Ranking four arrangements of HeH₃³⁺ at R = 3 bohr

Two electrons (three for doublets and quartets) move in the continuum around fixed charges Z = 2, 1, 1 and 1. In atomic units Ĥ is the sum of h = −∇²/2 − ΣZ/r for each electron and the Coulomb energies among the electrons and among the centres. With R = 3, the shapes are:
(a) H(1), He, H(2) and H(3) lie on a line in that order, with spacing R (C∞v)
(b) He, H(1), H(2) and H(3) lie on a line in that order, with spacing R (C∞v)
(c) H(1), H(2) and H(3) form an equilateral triangle, at a distance R from He at its centre (D3h)
(d) He, H(1), H(2) and H(3) form a regular tetrahedron of edge R (C3v)
How are their lowest singlets, triplets, doublets and quartets ordered?

Bounds are rounded outwards (lower ones down, upper ones up). Widths come from the printed bounds.

Each shape's own Coulomb energy, and certified bounds on its lowest one-electron levels, are:

shape | centres' energy | lower bounds on the levels of h
(a) | 1/3 + 2·2/3 + 1/6 + 2/6 + 1/9 ≈ 2.278 | 1σ −2.8354, 2σ −1.6669, 3σ −1.4825
(b) | 2·1/3 + 2/3 + 1/6 + 2/6 + 2/9 ≈ 2.056 | 1σ −2.6337, 2σ −1.6664, 3σ −1.4645
(c) | 3·2/3 + 3·1/5.196 ≈ 2.577 | 1a₁′ −3.0019, 1e′ −1.6273, 2a₁′ −1.5868
(d) | 3·1/3 + 3·2/3 = 3 | 1a₁ −3.0129, 2a₁ −2.0383, 1e −1.7277

The electrons' repulsion is positive, so filling those levels gives a lower bound, called bare. Bazley's bound restores part of the repulsion, by the Cauchy–Schwarz inequality 1/r₁₂ ≥ (Q r₁₂ Q)⁻¹ on a set Q of orbital pairs. Correlated Gaussians give the upper bound. If that lies below Bazley's bound ρ on the next level of the same symmetry (or a later one, if several are treated together), their residual, weighted by the inverse kinetic energy, gives a third lower bound (Temple and Lehmann). The lowest singlet has no node and so is totally symmetric, while for other spins the lower bounds are taken over every symmetry and Gaussians are tried in the likeliest. The leading configurations' weights are uncertified. Energies below include the centres' own, unrounded. Each enclosure's width is divided by the difference between the table's highest and lowest upper bounds, and braces group overlapping enclosures.

singlet | lowest found | bare | Bazley | best enclosure | width
(a) | ¹Σ⁺ (1σ)² 90% | −3.394 | −2.385 | [−2.3033179, −2.3032960] | 0.0063%
(b) | ¹Σ⁺ (1σ)² 81% | −3.212 | −2.212 | [−2.1054552, −2.1053613] | 0.027%
(c) | ¹A₁′ (1a₁′)² 91% | −3.427 | −2.408 | [−2.3325392, −2.3325280] | 0.0032%
(d) | ¹A₁ (1a₁)² 81% | −3.026 | −2.048 | [−1.983297, −1.983175] | 0.035%

So (c) < (a) < (b) < (d), with (c) the lowest of these by at least 0.0292101. Of 6 comparisons with the upper bounds, the bare bounds settle 0, Bazley's 5 and the best 6. Without the centres' energy the order is (d) < (c) < (a) < (b).

triplet | lowest found | bare | Bazley | best enclosure | width
(a) | ³Σ⁺ 1σ 2σ 93% | −2.225 | −1.893 | [−1.887985, −1.887793] | 0.066%
(b) | ³Σ⁺ 1σ 2σ 77% | −2.245 | −1.974 | [−1.949345, −1.949061] | 0.097%
(c) | ³E′ 1a₁′ 1e′ 95% | −2.052 | −1.663 | [−1.656926, −1.656772] | 0.053%
(d) | ³A₁ 1a₁ 2a₁ 98% | −2.052 | −1.669 | [−1.6644325, −1.6643697] | 0.021%

So (b) < (a) < (d) < (c), with (b) the lowest of these by at least 0.061076. Of 6 comparisons with the upper bounds, the bare bounds settle 0, Bazley's 6 and the best 6. Without the centres' energy the order is (d) < (c) < (a) < (b).

doublet | lowest found | bare | Bazley | best enclosure | width
(a) | ²Σ⁺ | −5.060 | −3.435 | [−3.3781, −3.3477] | 24%
(b) | ²Σ⁺ | −4.879 | −3.406 | [−3.3259, −3.2846] | 33%
(c) | ²E′ | −5.054 | −3.302 | [−3.276, −3.2231] | 42%
(d) | ²A₁ | −5.065 | −3.307 | [−3.2761, −3.2212] | 43%

So (a) < (b) < {(d), (c)}, with (a) the lowest of these by at least 0.0218. Of 6 comparisons with the upper bounds, the bare bounds settle 0, Bazley's 2 and the best 5. Without the centres' energy the order is (d) < (c) < (a) < (b).

quartet | lowest found | bare | Bazley | best enclosure | width
(a) | ⁴Σ⁺ | −3.708 | −2.842 | [−2.842, −2.8303] | 4.6%
(b) | ⁴Σ⁺ | −3.710 | −2.951 | [−2.9434, −2.9184] | 9.9%
(c) | ⁴A₂′ | −3.680 | −2.677 | [−2.671, −2.66496] | 2.4%
(d) | ⁴E | −3.779 | −2.702 | [−2.702, −2.6893] | 5.0%

So (b) < (a) < (d) < (c), with (b) the lowest of these by at least 0.0764. Of 6 comparisons with the upper bounds, the bare bounds settle 0, Bazley's 6 and the best 6. Without the centres' energy the order is (d) < (c) < (a) < (b).